Testing a local energy with a kink for a linear-plus-quadratic potential on the line

A particle on the line has H = −d²/dx² + V with V = 4x² + |x|/2 (ħ²/2m = 1). E₀ is its lowest energy. It is claimed that ξ = exp(|x|/2 − x²) has Hξ/ξ ≥ C = 7/4 for x ≠ 0, and hence that E₀ ≥ C. Check the argument and its conclusion.

Bounds are rounded outwards (lower ones down, upper ones up). Gaps and percentages come from the rounded numbers as printed.

The ground state has no node, so work among even states. By symmetry all formulas are written for x > 0.

With W = −ξ′/ξ = 2x − 1/2 and U = V + W′ − W²,
  W′ = 2 and W² = 4x² − 2x + 1/4
  U = 5x/2 + 7/4
  U − 7/4 = 5x/2 ≥ 0
so the premise is right. But W jumps from 1/2 to −1/2 at the origin, which adds −δ(x) to U. The argument proves only H + δ(x) ≥ 7/4.

For real W(x), integrating ‖ψ′ + Wψ‖² by parts gives H = A†A + U, with A = d/dx + W and U = V + W′ − W² (W(0) = 0 leaves no boundary term). As A†A ≥ 0, E₀ ≥ inf U, and a number lies under U if the difference can be written with no negative term. With W = ax, U = (4 − a²)x² + x/2 + a, and inf U is largest near a = 2.00. For W = 2x,
  W′ = 2 and W² = 4x²
  U = x/2 + 2
  U − 2 = x/2 ≥ 0
so E₀ ≥ 2. That exceeds C, so the conclusion happens to be true.

Upper bound. The mean energy of any trial state is at least E₀. The state ψ = e^(−a²x²/2) has ⟨xⁿ⁺²⟩/⟨xⁿ⟩ = (n + 1)/(2a²) and ⟨x⟩ = 1/(√π·a), and kinetic energy a²/2. So ⟨H⟩ = a²/2 + 2/a² + 1/(2√π·a), which has a minimum near a = 1.45, and a = 23/16 gives E₀ ≤ 529/512 + 512/529 + 8/(23√π) < 2.19731.

So 2.00000 ≤ E₀ ≤ 2.19731, a gap of 9.0% of the zero-point energy. Numerically (uncertified) E₀ ≈ 2.196918. On the same scale the lower bound misses it by 9.0%, and the upper by 0.018%. C = 1.75 lies below the numerical E₀ by 20% of that scale.